A donor and its image at an impenetrable interface

Let r₁ and r₂ be the distances from z = −3 and z = 3 on the axis. An electron is kept to z > 0, with ψ = 0 on the boundary and H = −½∇² + 0.5/r₁ − 1/r₂ (its own image is neglected), in effective atomic units. Enclose E, the lowest level with L_z = 0, in the 3D continuum.

Bounds are rounded outwards (lower ones down, upper ones up), as are the least and greatest ratios before they are added. Gaps come from the printed numbers.

Removing the wall and the repulsion gives E ≥ −1/2.

With ξ, η = (r₁ ± r₂)/6 and ψ = f(ξ)g(η), 2r₁r₂(H − ε)ψ/ψ = α(ξ) + β(η), where
  αf = (1 − ξ²)f″ − 2ξf′ − (18εξ² + 3ξ)f,
  βg = (η² − 1)g″ + 2ηg′ + (18εη² − 9η)g.
For positive f and g that vanish at the wall, min α + min β ≥ 0 proves E ≥ ε, and max α + max β ≤ 0 proves E ≤ ε, since (H − ε)ψ/ψ then has one sign (Barta). Write ε = −p²/18. Put t = (ξ − 1)/(ξ + 1) in f and η = 1 − t in g, with derivatives in t from now on. The form f = e^(−pξ)(ξ + 1)^σ u(t), with σ = 1.5/p − 1, keeps α bounded. When a quotient's numerator and denominator are expanded in t^j(1 − t)^(n − j), it is a weighted mean of the ratios of their coefficients.

At p = 2.74:
  18769αu = −(18769t − 37538t² + 18769t³)u″ − (18769 − 260234.24t + 35757t²)u′ + (195951.2644 − 3844t)u,
  u = 28 + t,
  α = (5467866.4032 + 348553.5044t − 39601t²)/[18769(28 + t)],
  with ratios 5467866.4032/525532 ≈ 10.4044, 11284286.3108/1069833 ≈ 10.5477, 5776818.9076/544301 ≈ 10.6133.
  βg = −(2t − t²)g″ − (2 − 2t)g′ − (16.5076 − 24.0152t + 7.5076t²)g, and a finite β needs g″(1) = 0,
  g = (1 − t)(15 − 31t + 37t² − 28t³ + 15t⁴ − 5t⁵ + t⁶) = 15 − 46t + 68t² − 65t³ + 43t⁴ − 20t⁵ + 6t⁶ − t⁷,
  β = (−155.614 + 327.9636t − 433.8664t² + 461.5108t³ − 459.8208t⁴ + 358.9788t⁵ − 193.1976t⁶ + 61.5532t⁷ − 7.5076t⁸)/(15 − 31t + 37t² − 28t³ + 15t⁴ − 5t⁵ + t⁶),
  with ratios −155.614/15 ≈ −10.3743, −916.9484/89 ≈ −10.3028, −2495.3132/240 ≈ −10.3971, −3968.836/383 ≈ −10.3625, −4074.5168/395 ≈ −10.3152, −2778.1824/270 ≈ −10.2896, −1238.0304/120 ≈ −10.3169, −332/32 ≈ −10.3750, −40/4 ≈ −10.0000.
Since 10.404 − 10.398 > 0, E ≥ −0.4171.

At p = 2.6:
  338αu = −(338t − 676t² + 338t³)u″ − (338 − 4477.2t + 624t²)u′ + (3171.48 − 60.5t)u,
  u = 1,
  α = (3171.48 − 60.5t)/338,
  with ratios 3171.48/338 ≈ 9.383, 3110.98/338 ≈ 9.204.
  βg = −(2t − t²)g″ − (2 − 2t)g′ − (15.76 − 22.52t + 6.76t²)g,
  g = (1 − t)(11 − 22t + 24t² − 14t³ + 4t⁴) = 11 − 33t + 46t² − 38t³ + 18t⁴ − 4t⁵,
  β = (−107.36 + 226.44t − 356.04t² + 469.84t³ − 420.56t⁴ + 184.72t⁵ − 27.04t⁶)/(11 − 22t + 24t² − 14t³ + 4t⁴),
  with ratios −107.36/11 ≈ −9.760, −417.72/44 ≈ −9.494, −834.24/79 ≈ −10.560, −837.12/82 ≈ −10.209, −493.28/51 ≈ −9.672, −183/18 ≈ −10.167, −30/3 ≈ −10.000.
Since 9.39 − 9.49 < 0, E ≤ −0.3755.

Polynomials fitted to flatten α and β do better, and are checked exactly. Numerical solutions guide the fits and each ε. The ranges are taken at ε ≈ E, and gaps are relative to the free level's binding 1/2 for charge 1. Degree 2 was dropped as too coarse.
degree | range of α | range of β | lower | upper | relative gap | seconds
3 | 4.0e-5 | 2.8 | −0.63 | −0.30 | 0.66 | 0.2
4 | 3.5e-6 | 1.9 | −0.56 | −0.34 | 0.44 | 0.2
6 | 3.3e-8 | 0.083 | −0.4149 | −0.4077 | 0.014 | 0.1
8 | 4.8e-10 | 0.0025 | −0.41125 | −0.41102 | 4.6e-4 | 0.1
11 | 1.4e-12 | 1.6e-5 | −0.4111367 | −0.4111352 | 3.0e-6 | 0.1
15 | 1.9e-14 | 2.2e-8 | −0.4111359763 | −0.4111359743 | 4.0e-9 | 0.2
α and β approach the separation constants 10.28 and −10.28 (uncertified).

Varying the nucleus's z:
nucleus's z | lower | upper
2.1 | −0.35615 | −0.35614
2.7 | −0.39819 | −0.39818
3 | −0.41114 | −0.41113
4.2 | −0.43984 | −0.43983